A lower bound from overlapping impurity models for a 10-site piece of the triangular lattice in the attractive Hubbard model

The sites, with one orbital each, lie on a triangular grid:

 1   2   3
   4   5   6   7
 8   9  10

The 17 nearest-neighbour bonds are 1–2–3, 4–5–6–7, 8–9–10, 1–4, 2–4, 2–5, 3–5, 3–6, 4–8, 4–9, 5–9, 5–10 and 6–10. The Hamiltonian is H = −t Σ hᵢⱼ + U Σ nᵢ↑nᵢ↓, where hᵢⱼ = Σσ (c†ᵢσ cⱼσ + h.c.) hops along a bond. Here t = −1 and U = −3, so energies are in units of |t|.

We bound E₀, the lowest energy of this finite lattice model with 10 electrons, by writing H as small impurity models plus free electrons.

Bounds are rounded outwards (lower ones down, upper ones up). Gaps and their percentages come from the printed numbers.

The one-electron levels are −2.124, −2, −1.414, −1.253, −0.820, 0, 0.370, 1.414, 1.883 and 3.945, so 10 free electrons close a shell below a gap of 0.820. The best determinant found gives −23.551 and a Lanczos vector of spin 0 over 63,504 determinants gives E₀ ≤ −24.477. The difference, 0.926, serves as the correlation energy.

Let P be the spin-summed density matrix of free electrons at a temperature τ. For τ = 1, the best of seven tried for single sites, the chemical potential is −0.20 and the occupations, each rounded from its full value, are 1.75, 1.72, 1.54, 1.48, 1.30, 0.90, 0.72, 0.33, 0.22 and 0.03. In P, site i is tied to just one other orbital, its bath fᵢ ∝ Σ Pᵢⱼcⱼ over j ≠ i. Since −3n↑n↓ = −1.5(n − 1)² − 1.5(n − 1), we take from H, for each site, the two-orbital piece −1.5(nᵢ − 1)² − vΣσ(c†ᵢσfᵢσ + h.c.) + a(nᵢ − 1) + b(Σσ f†ᵢσfᵢσ − 1), with fᵢ normalized. What remains has no interaction, and the lowest energies of all the parts add up to a lower bound, although the fᵢ overlap. A piece's lowest energy is taken over all electron numbers. Below, fᵢ is row i of 100P, rounded and without its smallest entries, for the first of the equivalent sites; v, a and b are tuned; and the slack is the piece's mean in the symmetry-averaged trial state less its bound.

sites | fᵢ ∝ | v | a | b | energy ≥ | slack
1, 8 | −36c₂ − 35c₄ + 6c₅ + 6c₉ + 5c₃ + 4c₈ + 3c₆ + 3c₁₀ | 0.56 | 0.34 | 0.26 | −2.1062 | 0.110
2, 9 | −36c₁ − 34c₃ − 31c₄ − 28c₅ + 9c₉ + 9c₁₀ + 6c₈ + 5c₆ + 3c₇ | 0.71 | 0.08 | 0.22 | −2.3725 | 0.109
3, 10 | −34c₂ − 33c₆ − 31c₅ + 9c₉ + 7c₄ + 7c₁₀ + 5c₁ + 3c₈ + 2c₇ | 0.57 | 0.3 | 0.28 | −2.1151 | 0.109
4 | −35c₁ − 35c₈ − 31c₂ − 31c₉ − 25c₅ + 8c₆ + 7c₃ + 7c₁₀ | 0.82 | 0.04 | 0.35 | −2.6149 | 0.111
5 | −31c₃ − 31c₁₀ − 28c₂ − 28c₆ − 28c₉ − 25c₄ + 6c₁ + 6c₈ + 4c₇ | 0.82 | −0.09 | 0.19 | −2.6040 | 0.132
6 | −40c₇ − 33c₃ − 33c₁₀ − 28c₅ + 8c₄ + 5c₂ + 5c₉ + 3c₁ + 3c₈ | 0.72 | 0.2 | 0.28 | −2.3790 | 0.135
7 | −40c₆ + 4c₅ + 3c₂ + 3c₉ + 2c₃ + 2c₁₀ | 0.48 | 0.4 | 0.15 | −2.0593 | 0.032

The 10 pieces add up to at least −22.8448. H's one-body matrix less theirs has eigenvalues e = −1.1421, −0.8796, −0.6965, −0.4798, −0.4796, −0.4783, −0.4755, −0.4733, −0.4651 and 1.0896, and the remainder is Σ e(n − 1) over those orbitals. With 10 electrons Σ e(n − 1) is at least −2.875, so E₀ ≥ −2.875 − 22.8448 = −25.7198. The 10 pieces' slacks add up to 1.066, which is 86% of the 1.2428 between this and the upper bound. The pieces take so much hopping that the gap at the Fermi level shrinks from 0.820 to almost nothing in the remainder.

With P unrounded, τ sets how far the baths reach. A piece can also be a bond with its baths (orthogonalized to it and each other), any one-body terms and tuned shares of U. Each bound is found and verified in about 0.1 s for sites and 1.1 s for bonds, and gaps are shares of the correlation energy.

τ | neighbours' share of Σ Pᵢⱼ², i ≠ j | E₀ ≥ from 10 sites | gap | E₀ ≥ from 17 bonds | gap
0.1 | 78% | −26.048 | 170% | −25.133 | 71%
0.2 | 82% | −25.942 | 158% | −25.093 | 67%
0.3 | 85% | −25.858 | 149% | −25.066 | 64%
0.5 | 90% | −25.753 | 138% | −25.049 | 62%
0.7 | 93% | −25.702 | 132% | −25.059 | 63%
1 | 96% | −25.688 | 131% | −25.082 | 65%
2 | 99% | −25.819 | 145% | −25.142 | 72%

Without baths, the bounds and gaps are −30.225 (621%) for sites, −28.880 (475%) for bonds, −27.313 (306%) for triples and −26.206 (187%) for connected sets of four. At best, −25.049 ≤ E₀ ≤ −24.477. At other U, the best of those temperatures give:

U | best determinant | E₀ ≤ | τ | E₀ ≥ from sites | gap | τ | E₀ ≥ from bonds | gap
−0.5 | −16.5355 | −16.5694 | 0.1 | −16.6420 | 214% | 0.1 | −16.5966 | 80%
−1 | −17.866 | −17.996 | 0.1 | −18.266 | 208% | 0.1 | −18.098 | 78%
−2 | −20.617 | −21.087 | 0.5 | −21.897 | 172% | 0.3 | −21.421 | 71%
−4 | −26.779 | −28.139 | 1 | −29.662 | 112% | 1 | −28.888 | 55%
−8 | −43.309 | −44.840 | 2 | −46.810 | 129% | 2 | −45.697 | 56%